LiHe⁴⁺ at a bond length of 6, lowest δ state: a lower bound from the local energy, built term by term

An electron moves around two fixed nuclei on the z axis: A, of charge 3, at z = −3, and B, of charge 2, at z = 3. Its distances are a from A and b from B. E is the lowest level with angular momentum 2 about the z axis. In atomic units, without the constant Coulomb energy between A and B,
  H = −∇²/2 + V, with V = −3/a − 2/b.
A large variational calculation gives E ≈ −0.817266 (computed), and the continuum for this symmetry starts at 0. The task is to prove a lower bound without a basis set.

Use the prolate spheroidal coordinates λ = (a + b)/6 and μ = (a − b)/6, and let p = λ² − μ², so that λ ≥ 1, −1 ≤ μ ≤ 1 and V = μ/(3p) − 5λ/(3p). The lowest state is unique and has no nodes beyond those that its symmetry forces, so it is χ times a function of λ and μ, where χ = (x + iy)². As ∇²χ = 0, ∇²(χf) = χΔf, where Δf = ∇²f + 2∇χ·∇f/χ. Then
  |∇λ|² = (λ² − 1)/(9p), |∇μ|² = (1 − μ²)/(9p), ∇λ·∇μ = 0, Δλ = 2λ/(3p), Δμ = −2μ/(3p).

The local energy of φ = χ exp(−S) is
  W = Hφ/φ = V + ΔS/2 − |∇S|²/2.
For any state ψ of this form, integration by parts gives ⟨ψ|H − W|ψ⟩ = ∫|∇ψ − ψ∇φ/φ|²/2 ≥ 0, so E ≥ inf W (Barta's inequality). Here S must be finite inside the region. It may have cusps, but no kink across a surface, which would add a delta function to W. W is concave in the coefficients of S, so optimizing them is a convex problem with one constraint for each configuration, and only a few constraints are active. Adding a multiple of f to S changes W at the rate Δf/2 − ∇S·∇f. It can raise the best bound by at most its coefficient times the sum of these rates, weighted by the active constraints' Lagrange multipliers. Limits are for ε → 0⁺. Where W diverges, the constraint is that its leading coefficient is not negative, and the rates are those of that coefficient. The rates use the printed coefficients. Multipliers and optimized values are only computed. The multipliers add up to 1, apart from those where W diverges, and negligible ones are left out. “Proved” means that W ≥ the bound, with its denominators cleared, was verified rigorously for all configurations by Bernstein subdivision. Proved bounds are rounded down, and the gaps and their percentages come from the bounds and E as printed.

Start with S = αλ + βμ, for which
  W = −α²(λ² − 1)/(18p) − β²(1 − μ²)/(18p) + (α − 5)λ/(3p) + (1 − β)μ/(3p).
With β = 1 and α = 5, E ≥ −1.39 is proved, which leaves a gap of 0.57 to the computed E.
At the optimum, the active constraints are:
  (1) λ = 2, μ = 1 (on the axis, 3.0 from B): W = −α²/18 + 2α/9 − β/9 − 1, multiplier 1
  (2) λ = 1, μ = ε − 1 (at A): εW → α/6 + β/6 − 1, multiplier 1.3
  (3) λ = 1 + ε, μ = 1 (at B): εW → α/6 − β/6 − 2/3, multiplier 0.67
Constraint (1) lies on μ = 1, where
  W = −α²/18 + (1 − β)/(3(λ² − 1)) + (α − 5)λ/(3(λ² − 1)).

Each new term comes from a scan of simple ones, with constants sized from the variational wave function. Every candidate in turn is added, with all the coefficients roughly optimized, and one is picked by how much of the gap it closes, with a penalty for a long Δf. The other candidates shown are sampled afterwards, favouring those that gain, but leaving out any that beat it or nearly tie. Pairs of the candidates shown are tried too, though some may be skipped. A pair is kept only if it looks clearly better than those tried that include the term picked and have no tiny coefficient. The search also tries dropping a term that it added earlier, or changing any constant in it. These tries are reported only when they are adopted.

Round 1. About 12 candidates are tried for a term γf, including these:
  f = ln(1 + λ² − μ²), Δf = (4(λ² − μ² − λ⁴ + μ⁴)/(1 + λ² − μ²)² − 2(2 − 7λ² − 7μ²)/(1 + λ² − μ²))/(9p).
  f = ln(0.5 + λ − μ), Δf = (6(λ + μ)/(0.5 + λ − μ) + (μ² − λ²)/(0.5 + λ − μ)²)/(9p).
  f = μ²/λ, Δf = 2(1/λ − μ²/λ³ − 9μ²/λ)/(9p).
  f = μ³, Δf = 2(μ − 4μ³)/(3p).
The rates are left out, because not all their weighted sums are reliable.
With all the coefficients optimized again:
  f | best γ | bound
  ln(1 + λ² − μ²) | 3.2 | −0.91
  ln(0.5 + λ − μ) | no gain (meaning under about 1% of what is left to gain)
  μ²/λ | −1.6 | −0.88
  μ³ | no gain
Keep μ²/λ, so that S = αλ + βμ + γμ²/λ.
With γ = −1.6, β = 1 and α = 3.23, E ≥ −0.883 is proved, which leaves a gap of 0.066.
At the optimum, the active constraints are:
  (1) λ = 1.92, μ = −1 (on the axis, 2.8 from A): multiplier 0.48
  (2) λ = 1, μ = −0.3 (between A and B, 2.1 from A): multiplier 0.32
  (3) λ = 1.93, μ = 1 (on the axis, 2.8 from B): multiplier 0.2
Constraint (1) lies on μ = −1, where
  W = γ/(9λ³) − γ/(λ(λ² − 1)) + (β − 1)/(3(λ² − 1)) + (α − 5)λ/(3(λ² − 1)) − (α − γ/λ²)²/18.

Round 2. About 10 candidates are tried for a term δf, including these:
  f = μ/λ, Δf = −2(μ/λ³ + 5μ/λ)/(9p).
  f = ln(10 + λ² − μ²), Δf = (4(λ² − μ² − λ⁴ + μ⁴)/(10 + λ² − μ²)² − 2(2 − 7λ² − 7μ²)/(10 + λ² − μ²))/(9p).
  f = λμ², Δf = 2(λ − 4λμ²)/(9p).
  f = μ³.
  f = ln(λ² + μ²), Δf = 2(2 + 5λ² + 5μ²)/(9(λ² + μ²)²).
  f = 1/λ², Δf = −2(1/λ⁴ + 1/λ²)/(3p).
  f = ln(5 + λ − μ), Δf = (6(λ + μ)/(5 + λ − μ) + (μ² − λ²)/(5 + λ − μ)²)/(9p).
With all the coefficients optimized again:
  f | rates at (1), (2), (3) | weighted sum | best δ | bound
  μ/λ | 0.0031, 0.0020, −0.0021 | 0.0017 | no gain
  ln(10 + λ² − μ²) | −0.028, 0.051, −0.029 | −0.0029 | −1.9 | −0.877
  λμ² | −0.65, 0.21, −0.64 | −0.37 | −0.43 | −0.848
  μ³ | 0.37, −0.13, −0.37 | 0.062 | 0.083 | −0.878
  ln(λ² + μ²) | −0.20, 0.82, −0.20 | 0.13 | 0.16 | −0.869
  1/λ² | 0.072, −0.73, 0.071 | −0.18 | −0.12 | −0.871
  ln(5 + λ − μ) | −0.038, 0.074, −0.0097 | 0.0035 | 3.5 | −0.872
Keep λμ², so that S = αλ + βμ + γμ²/λ + δλμ².
With δ = −0.4, γ = −0.6, β = 1.28 and α = 3.55, E ≥ −0.85 is proved, which leaves a gap of 0.033.
At the optimum, the active constraints are:
  (1) λ = 1.53, μ = −0.6 (2.8 from A): multiplier 0.97
  (2) λ = 1.33, μ = 1 (on the axis, 0.99 from B): multiplier 0.03

Round 3. About 9 candidates are tried for a term ηf, including these:
  f = μ/λ.
  f = ln(10 + λ² − μ²).
  f = μ³.
  f = ln(λ² + μ²).
With all the coefficients optimized again:
  f | rates at (1), (2) | weighted sum | best η | bound
  μ/λ | −0.0064, −0.39 | −0.018 | −0.41 | −0.844
  ln(10 + λ² − μ²) | 0.00038, 0.13 | 0.0043 | 2.5 | −0.838
  μ³ | −0.052, −1.3 | −0.089 | −0.23 | −0.831
  ln(λ² + μ²) | −0.022, −0.14 | −0.026 | −0.30 | −0.841
Keep μ³, so that S = αλ + βμ + γμ²/λ + δλμ² + ημ³.
With η = −0.23, δ = −0.34, γ = −0.61, β = 1.63 and α = 3.49, E ≥ −0.8314 is proved, which leaves a gap of 0.014.
At the optimum, the active constraints are:
  (1) λ = 1.54, μ = −0.48 (3.2 from A): multiplier 0.87
  (2) λ = 1.46, μ = −1 (on the axis, 1.4 from A): multiplier 0.08
  (3) λ = 1.48, μ = 0.75 (2.2 from B): multiplier 0.05

Round 4. About 8 candidates are tried for a term ζf, including these:
  f = ln(1 + λ² − μ²).
  f = ln(10 + λ² − μ²).
  f = ln(λ² + μ²).
  f = 1/λ².
With all the coefficients optimized again:
  f | rates at (1), (2), (3) | weighted sum | best ζ | bound
  ln(1 + λ² − μ²) | −0.039, 0.29, 0.074 | −0.0070 | −0.44 | −0.8286
  ln(10 + λ² − μ²) | −0.0032, 0.072, 0.027 | 0.0043 | 2.0 | −0.8221
  ln(λ² + μ²) | −0.011, −0.16, −0.069 | −0.026 | −0.22 | −0.8259
  1/λ² | 0.042, 0.042, 0.037 | 0.042 | 0.13 | −0.8262
Keep ln(10 + λ² − μ²), so that S = αλ + βμ + γμ²/λ + δλμ² + ημ³ + ζ ln(10 + λ² − μ²).
With ζ = 2, η = −0.23, δ = −0.27, γ = −0.49, β = 1.611 and α = 2.94, E ≥ −0.8223 is proved, which leaves a gap of 0.0050.
At the optimum, the active constraints are:
  (1) λ = 1.44, μ = −0.56 (2.6 from A): multiplier 0.59
  (2) λ = 2.4, μ = −0.2 (6.6 from A): multiplier 0.24
  (3) λ = 1.5, μ = −1 (on the axis, 1.5 from A): multiplier 0.07
  (4) λ = 1, μ = −0.24 (between A and B, 2.3 from A): multiplier 0.05
  (5) λ = 1.48, μ = 0.73 (2.3 from B): multiplier 0.05
Constraint (4) lies on λ = 1, where
  W = γ/9 + δ/9 + ημ/3 + (α − 5)/(3(1 − μ²)) + (1 − β)μ/(3(1 − μ²)) − (3γ + δ)μ²/(3(1 − μ²)) − ημ³/(1 − μ²) + 2ζ/(3(1 − μ²)(11 − μ²)) + 2ζμ²/(3(1 − μ²)(11 − μ²)) − ζ/(9(11 − μ²)) − 2ζμ²/(9(11 − μ²)²) − (β + 2γμ + 2δμ + 3ημ² − 2ζμ/(11 − μ²))²/18.

Round 5. About 5 candidates are tried for a term κf, including these:
  f = 1/λ².
  f = ln(λ² + μ²).
  f = μ/λ.
  f = ln(2 + λ − μ), Δf = (6(λ + μ)/(2 + λ − μ) + (μ² − λ²)/(2 + λ − μ)²)/(9p).
With all the coefficients optimized again:
  f | rates at (1), (2), (3), (4), (5) | weighted sum | best κ | bound
  1/λ² | 0.020, 0.036, 0.054, −0.71, 0.035 | −0.0095 | −0.013 | −0.8220
  ln(λ² + μ²) | 0.041, −0.17, −0.16, 0.83, −0.062 | 0.011 | 0.38 | −0.8204
  μ/λ | −0.000263, −0.0183, 0.154, −0.0551, −0.0878 | −0.00091 | no gain
  ln(2 + λ − μ) | 0.00628, −0.0380, −0.0576, 0.147, 0.0541 | 0.00061 | 0.19 | −0.8221
Keep ln(λ² + μ²), so that S = αλ + βμ + γμ²/λ + δλμ² + ημ³ + ζ ln(10 + λ² − μ²) + κ ln(λ² + μ²).
With κ = 0.4, ζ = 4.8, η = −0.28, δ = −0.19, γ = −0.564, β = 1.64 and α = 1.733, E ≥ −0.8206 is proved, which leaves a gap of 0.0033.

In all, S = 1.733λ + 1.64μ − 0.564μ²/λ − 0.19λμ² − 0.28μ³ + 4.8 ln(10 + λ² − μ²) + 0.4 ln(λ² + μ²)
gives E ≥ −0.8206. The gap is 0.58% of the first one, and 0.41% of the binding energy. Optimized, all the terms give −0.8204, and leaving out one that was added earlier would give:
  without μ²/λ: −0.901
  without λμ²: −0.8335
  without μ³: −0.838
  without ln(10 + λ² − μ²): −0.8259